Frustration among 13 commuting Pauli strings on six qubits

Each site has a spin ½ with Pauli matrices X, Y, Z, and a string is a product of these. Using the relations among its commuting terms, find the lowest eigenvalue E₀ of
  (a) H = −X₁Y₄ + Y₅Y₆ − X₁X₂X₃ + Y₁Y₂Z₄ − X₂X₃Y₄ + Y₂Z₃Y₅ − X₃Z₅X₆ − X₃X₅Z₆ − X₁Z₂Y₃Y₆ − Y₁Z₃Z₄Y₅ + Z₂Y₃Y₄Y₅ + X₂Y₄Z₅X₆ + X₂Y₄X₅Z₆
  (b) H = −2X₁Z₄ + 2Y₅X₆ − Z₁Y₂Y₄ − 2Y₁Y₂X₄ − Y₂X₃Y₅ − Z₃X₅Y₆ + 2Z₃Z₅Z₆ − 2Z₁X₂Z₃X₄ − X₁X₂Y₃X₆ − X₁Z₂X₅Y₆ − Y₁X₃X₄Y₅ − X₂Y₃Z₄Y₅ − 2Z₂Z₄X₅Y₆
  (c) H = −Z₁Z₄ − Y₅Y₆ − Z₁X₂Z₃ − 2Y₁Y₂X₄ − 2Y₂Y₃Y₅ − Y₂Y₃Y₆ + 2Z₃X₅X₆ − 2Z₃Z₅Z₆ − Y₁Z₂Z₃Y₄ − 2Y₁Y₃X₄Y₅ − Y₂X₃X₅Z₆ + X₂Z₄Z₅Z₆ − 2X₂Z₄X₅X₆
  (d) H = −3X₁X₄ + 3Y₅Y₆ + 3X₁X₂Z₃ − 3Y₁Y₂Z₄ − 4X₂Z₃X₄ + 4Y₂X₃Y₅ − 5Y₂X₃Y₆ − 4Z₃Z₅X₆ − 3X₁X₂Z₅X₆ + 4Y₁X₃Z₄Y₅ + 4Y₁X₃Z₄Y₆ + 3Z₁X₃Y₄Y₆ − 4X₂X₄X₅Z₆

(a) Give each string the sign that H favours: g₁ = X₁Y₄, g₂ = −Y₅Y₆, g₃ = X₁X₂X₃, g₄ = −Y₁Y₂Z₄, g₅ = X₂X₃Y₄, g₆ = −Y₂Z₃Y₅, g₇ = X₃Z₅X₆, g₈ = X₃X₅Z₆, g₉ = X₁Z₂Y₃Y₆, g₁₀ = Y₁Z₃Z₄Y₅, g₁₁ = −Z₂Y₃Y₄Y₅, g₁₂ = −X₂Y₄Z₅X₆, g₁₃ = −X₂Y₄X₅Z₆. With the projectors uₖ = (1 − gₖ)/2,
  H = −13 + 2u₁ + 2u₂ + 2u₃ + 2u₄ + 2u₅ + 2u₆ + 2u₇ + 2u₈ + 2u₉ + 2u₁₀ + 2u₁₁ + 2u₁₂ + 2u₁₃.

Where a product is −1, at least one factor is −1. Among the frustrated products are
  g₂g₇g₈ = (−X₃X₅Z₆)(X₃X₅Z₆) = −1, so u₂ + u₇ + u₈ ≥ 1
  g₂g₁₂g₁₃ = (X₂Y₄X₅Z₆)(−X₂Y₄X₅Z₆) = −1, so u₂ + u₁₂ + u₁₃ ≥ 1
  g₅g₇g₁₂ = (X₂Y₄Z₅X₆)(−X₂Y₄Z₅X₆) = −1, so u₅ + u₇ + u₁₂ ≥ 1
  g₅g₈g₁₃ = (X₂Y₄X₅Z₆)(−X₂Y₄X₅Z₆) = −1, so u₅ + u₈ + u₁₃ ≥ 1
With weights 1, 1, 1 and 1 they add up to 2u₂ + 2u₅ + 2u₇ + 2u₈ + 2u₁₂ + 2u₁₃ ≥ 4. No coefficient exceeds H's, so E₀ ≥ −13 + 4 = −9.

The strings g₁, g₂, g₃, g₄, g₆ and g₇ are independent, so some state has g₁ = g₂ = g₃ = g₄ = g₆ = g₇ = 1. In it
  g₅ = g₁g₃ = 1
  g₈ = −g₂g₇ = −1
  g₉ = g₂g₃g₆ = 1
  g₁₀ = g₄g₆ = 1
  g₁₁ = g₁g₃g₆ = 1
  g₁₂ = −g₁g₃g₇ = −1
  g₁₃ = g₁g₂g₃g₇ = 1
It pays for g₈ and g₁₂, and has energy −13 + 2 + 2 = −9. The bounds meet, so E₀ = −9.

(b) Let g₁ = X₁Z₄, g₂ = −Y₅X₆, g₃ = Z₁Y₂Y₄, g₄ = Y₁Y₂X₄, g₅ = Y₂X₃Y₅, g₆ = Z₃X₅Y₆, g₇ = −Z₃Z₅Z₆, g₈ = Z₁X₂Z₃X₄, g₉ = X₁X₂Y₃X₆, g₁₀ = X₁Z₂X₅Y₆, g₁₁ = Y₁X₃X₄Y₅, g₁₂ = X₂Y₃Z₄Y₅, g₁₃ = Z₂Z₄X₅Y₆. Then
  H = −19 + 4u₁ + 4u₂ + 2u₃ + 4u₄ + 2u₅ + 2u₆ + 4u₇ + 4u₈ + 2u₉ + 2u₁₀ + 2u₁₁ + 2u₁₂ + 4u₁₃.

Among the frustrated products are
  g₁g₃g₄ = (−Y₁Y₂X₄)(Y₁Y₂X₄) = −1, so u₁ + u₃ + u₄ ≥ 1
  g₁g₂g₉g₁₂ = (−X₁Z₄Y₅X₆)(X₁X₂Y₃X₆)(X₂Y₃Z₄Y₅) = (−X₂Y₃Z₄Y₅)(X₂Y₃Z₄Y₅) = −1, so u₁ + u₂ + u₉ + u₁₂ ≥ 1
With weights 2 and 2 they add up to 4u₁ + 2u₂ + 2u₃ + 2u₄ + 2u₉ + 2u₁₂ ≥ 4, so E₀ ≥ −19 + 4 = −15.

The strings g₁, g₂, g₃, g₅, g₆ and g₈ are independent, so some state has g₁ = g₂ = g₅ = g₆ = g₈ = 1, g₃ = −1. In it
  g₄ = −g₁g₃ = 1
  g₇ = g₂g₆ = 1
  g₉ = g₁g₂g₃g₅g₈ = −1
  g₁₀ = −g₁g₃g₆g₈ = 1
  g₁₁ = −g₁g₃g₅ = 1
  g₁₂ = −g₃g₅g₈ = 1
  g₁₃ = −g₃g₆g₈ = 1
It pays for g₃ and g₉, and has energy −19 + 2 + 2 = −15. The bounds meet, so E₀ = −15.

(c) Let g₁ = Z₁Z₄, g₂ = Y₅Y₆, g₃ = Z₁X₂Z₃, g₄ = Y₁Y₂X₄, g₅ = Y₂Y₃Y₅, g₆ = Y₂Y₃Y₆, g₇ = −Z₃X₅X₆, g₈ = Z₃Z₅Z₆, g₉ = Y₁Z₂Z₃Y₄, g₁₀ = Y₁Y₃X₄Y₅, g₁₁ = Y₂X₃X₅Z₆, g₁₂ = −X₂Z₄Z₅Z₆, g₁₃ = X₂Z₄X₅X₆. Then
  H = −19 + 2u₁ + 2u₂ + 2u₃ + 4u₄ + 4u₅ + 2u₆ + 4u₇ + 4u₈ + 2u₉ + 4u₁₀ + 2u₁₁ + 2u₁₂ + 4u₁₃.

Among the frustrated products are
  g₆g₇g₁₁ = (−Y₂X₃X₅Z₆)(Y₂X₃X₅Z₆) = −1, so u₆ + u₇ + u₁₁ ≥ 1
  g₁g₃g₄g₉ = (X₂Z₃Z₄)(Y₁Y₂X₄)(Y₁Z₂Z₃Y₄) = (−Y₁Z₂Z₃Y₄)(Y₁Z₂Z₃Y₄) = −1, so u₁ + u₃ + u₄ + u₉ ≥ 1
With weights 2 and 2 they add up to 2u₁ + 2u₃ + 2u₄ + 2u₆ + 2u₇ + 2u₉ + 2u₁₁ ≥ 4, so E₀ ≥ −19 + 4 = −15.

The strings g₁, g₂, g₃, g₄, g₅ and g₇ are independent, so some state has g₁ = g₂ = g₄ = g₅ = g₇ = 1, g₃ = −1. In it
  g₆ = g₂g₅ = 1
  g₈ = g₂g₇ = 1
  g₉ = −g₁g₃g₄ = 1
  g₁₀ = g₄g₅ = 1
  g₁₁ = −g₂g₅g₇ = −1
  g₁₂ = −g₁g₂g₃g₇ = 1
  g₁₃ = −g₁g₃g₇ = 1
It pays for g₃ and g₁₁, and has energy −19 + 2 + 2 = −15. The bounds meet, so E₀ = −15.

(d) Let g₁ = X₁X₄, g₂ = −Y₅Y₆, g₃ = −X₁X₂Z₃, g₄ = Y₁Y₂Z₄, g₅ = X₂Z₃X₄, g₆ = −Y₂X₃Y₅, g₇ = Y₂X₃Y₆, g₈ = Z₃Z₅X₆, g₉ = X₁X₂Z₅X₆, g₁₀ = −Y₁X₃Z₄Y₅, g₁₁ = −Y₁X₃Z₄Y₆, g₁₂ = −Z₁X₃Y₄Y₆, g₁₃ = X₂X₄X₅Z₆. Then
  H = −47 + 6u₁ + 6u₂ + 6u₃ + 6u₄ + 8u₅ + 8u₆ + 10u₇ + 8u₈ + 6u₉ + 8u₁₀ + 8u₁₁ + 6u₁₂ + 8u₁₃.

Among the frustrated products are
  g₂g₁₀g₁₁ = (Y₁X₃Z₄Y₆)(−Y₁X₃Z₄Y₆) = −1, so u₂ + u₁₀ + u₁₁ ≥ 1
  g₃g₈g₉ = (−X₁X₂Z₅X₆)(X₁X₂Z₅X₆) = −1, so u₃ + u₈ + u₉ ≥ 1
  g₁g₄g₇g₁₂ = (Z₁Y₂Y₄)(Y₂X₃Y₆)(−Z₁X₃Y₄Y₆) = (Z₁X₃Y₄Y₆)(−Z₁X₃Y₄Y₆) = −1, so u₁ + u₄ + u₇ + u₁₂ ≥ 1
  g₂g₅g₈g₁₃ = (−X₂Z₃X₄Y₅Y₆)(Z₃Z₅X₆)(X₂X₄X₅Z₆) = (−X₂X₄X₅Z₆)(X₂X₄X₅Z₆) = −1, so u₂ + u₅ + u₈ + u₁₃ ≥ 1
  g₆g₇g₁₀g₁₁ = (−Y₅Y₆)(−Y₁X₃Z₄Y₅)(−Y₁X₃Z₄Y₆) = (Y₁X₃Z₄Y₆)(−Y₁X₃Z₄Y₆) = −1, so u₆ + u₇ + u₁₀ + u₁₁ ≥ 1
With weights 4, 6, 6, 2 and 4 they add up to 6u₁ + 6u₂ + 6u₃ + 6u₄ + 2u₅ + 4u₆ + 10u₇ + 8u₈ + 6u₉ + 8u₁₀ + 8u₁₁ + 6u₁₂ + 2u₁₃ ≥ 22, so E₀ ≥ −47 + 22 = −25.

The strings g₁, g₂, g₃, g₄, g₆ and g₈ are independent, so some state has g₁ = g₄ = g₆ = g₈ = 1, g₂ = g₃ = −1. In it
  g₅ = −g₁g₃ = 1
  g₇ = g₂g₆ = −1
  g₉ = −g₃g₈ = 1
  g₁₀ = g₄g₆ = 1
  g₁₁ = −g₂g₄g₆ = 1
  g₁₂ = −g₁g₂g₄g₆ = 1
  g₁₃ = g₁g₂g₃g₈ = 1
It pays for g₂, g₃ and g₇, and has energy −47 + 6 + 6 + 10 = −25. The bounds meet, so E₀ = −25.